Sturmian bounds for H₇⁶⁺ as a capped trigonal antiprism

Nuclei 1–3 (charge 1) are at height z = 1.25, 1.5 from the z axis, at azimuths 0°, 120° and 240°; nuclei 4–6 (charge 1) are at height z = −1.25, 1.5 from the z axis, at azimuths 60°, 180° and 300°; nucleus 7 (charge 1) is at (0,0,2.75). They are held fixed. An electron in ℝ³, at distances r₁, …, r₇ from them, has H = −½Δ − 1/r₁ − … − 1/r₇ in atomic units. We enclose its ground energy E.

Bounds are rounded outwards (lower ones down, upper ones up), and the ratios Mv/v up for E's lower bound and down for its upper one. Gaps and percentages of −E come from the printed bounds.

The point group C₃v makes the sites within {1–3} and {4–6} equivalent. The table gives the distances Rᵢⱼ, the potential of the other charges Zⱼ, and ⟨H⟩ (rounded up) in each nucleus's own 1s orbital. Distances, overlaps and matrices are shown rounded, but used unrounded.
site | to 1 | to 2 | to 3 | to 4 | to 5 | to 6 | to 7 | Σ Zⱼ/Rᵢⱼ | 1s energy
1 | 0 | 2.60 | 2.60 | 2.92 | 3.91 | 2.92 | 2.12 | 2.18 | −2.63
4 | 2.92 | 2.92 | 3.91 | 0 | 2.60 | 2.60 | 4.27 | 1.95 | −2.42
7 | 2.12 | 2.12 | 2.12 | 4.27 | 4.27 | 4.27 | 0 | 2.12 | −2.55
Site 1 gives E ≤ −2.63, and merging all 7 units of charge gives E ≥ −24.5.

In the inner product of −½Δ + k²/2, k/rᵢ = Σₙ Pᵢₙ/n, where Pᵢₙ projects on the n² Sturmians of shell n about site i (hydrogen orbitals, all with exponent k). So H ≥ −k²/2 exactly when K = Σ ZᵢPᵢₙ/n is at most k (Birman–Schwinger). Past shell N, replacing 1/n by 1/(N+1) raises K and gives a lower bound on E, while replacing it by 0 gives an upper bound. As Σₙ Pᵢₙ = 1, either leaves a finite matrix.

For N = 1, K ≤ 3.5 + ½Σ ZᵢPᵢ₁, and that sum's nonzero eigenvalues are those of Mᵢⱼ = S(Rᵢⱼ)Zⱼ, with the overlap S(R) = (1+kR)e^(−kR). For a positive v, the top one lies between the least and greatest (Mv)ᵢ/vᵢ (Collatz–Wielandt). At k = 4.1, S(2.12) = 0.0016 and the rest are under 0.0005. With v = 1 the greatest ratio is 1.005. So K ≤ 3.5 + 1.005/2 ≤ 4.1, and E ≥ −8.405.
For the upper bound, K ≥ Σ ZᵢPᵢ₁. At k = 1.47, S(2.12) = 0.182, S(2.60) = 0.106, S(2.92) = 0.073, S(3.91) = 0.022 and S(4.27) = 0.014. Here are M, with its columns summed over equivalent sites, and a v:
M | 1–3 | 4–6 | 7 | v | Mv/v
1 | 1.212 | 0.167 | 0.182 | 2 | 1.477
4 | 0.167 | 1.212 | 0.014 | 1 | 1.573
7 | 0.546 | 0.041 | 1 | 2 | 1.566
So K reaches 1.477 ≥ 1.47, and E ≤ −1.08045.

More shells, with k tuned, give these bounds in interval arithmetic. Only functions invariant under C₃v are needed, as the ground state is positive.
N | functions | tail 7/(N+1) | lower | upper | gap/(−E) | time
1 | 3 | 7/2 | −8.01 | −1.11 | 226% | 10 ms
2 | 11 | 7/3 | −4.57 | −1.71 | 94% | 10 ms
3 | 26 | 7/4 | −3.46 | −2.31 | 38% | 10 ms
4 | 51 | 7/5 | −3.17 | −2.74 | 14% | 20 ms
6 | 139 | 1 | −3.075 | −3.016 | 1.9% | 30 ms
8 | 294 | 7/9 | −3.064 | −3.042 | 0.72% | 70 ms
12 | 878 | 7/13 | −3.0579 | −3.0518 | 0.20% | 0.9 s
16 | 1953 | 7/17 | −3.0566 | −3.0539 | 0.088% | 6.0 s
From N = 8 to 16 the gap falls like N^−3.0. The upper bound passes site 1's −2.63 by N = 4. An uncertified Ritz calculation in 337 Gaussians gives −3.0556.

A cut only misprices the weight beyond it. Here, uncertified, are the N = 16 trial state's weights ⟨Pᵢₙ⟩ in percent, the Gaussians' ⟨1/rᵢ⟩ = −∂E/∂Zᵢ, and the same derivative of the N = 2 lower bound.
site | n=1 | 2 | 3 | 4 | 5 | 6 | n>6 | ⟨1/rᵢ⟩ | at N=2
1 | 13.2 | 23.4 | 31.4 | 23.0 | 5.9 | 0.8 | 2.3 | 0.615 | 1.34
4 | 2.1 | 6.3 | 16.6 | 28.1 | 26.6 | 12.9 | 7.4 | 0.376 | 0.971
7 | 11.3 | 22.5 | 31.2 | 22.3 | 7.5 | 2.4 | 2.8 | 0.588 | 1.79
So ⟨−½Δ⟩ ≈ −3.056 + 3×0.615 + 3×0.376 + 0.588 ≈ 0.51. Cutting only some sites from 12 shells to 2 drops the lower bound from −3.058 to −3.748 for {4–6} (23% of −E), −3.316 for {1–3} (8.4%) and −3.135 for {7} (2.5%).

Taking one nucleus away, with the others fixed, releases its repulsion less the rise in E:
removed | N | new E | repulsion lost | net energy released
1 | 9 | [−2.569, −2.555] | [2.1832, 2.1833] | [1.681, 1.699]
4 | 9 | [−2.723, −2.709] | [1.9459, 1.9460] | [1.598, 1.616]
7 | 16 | [−2.6074, −2.6052] | [2.1164, 2.1165] | [1.6650, 1.6700]
Losing nucleus 1 provably releases most among these.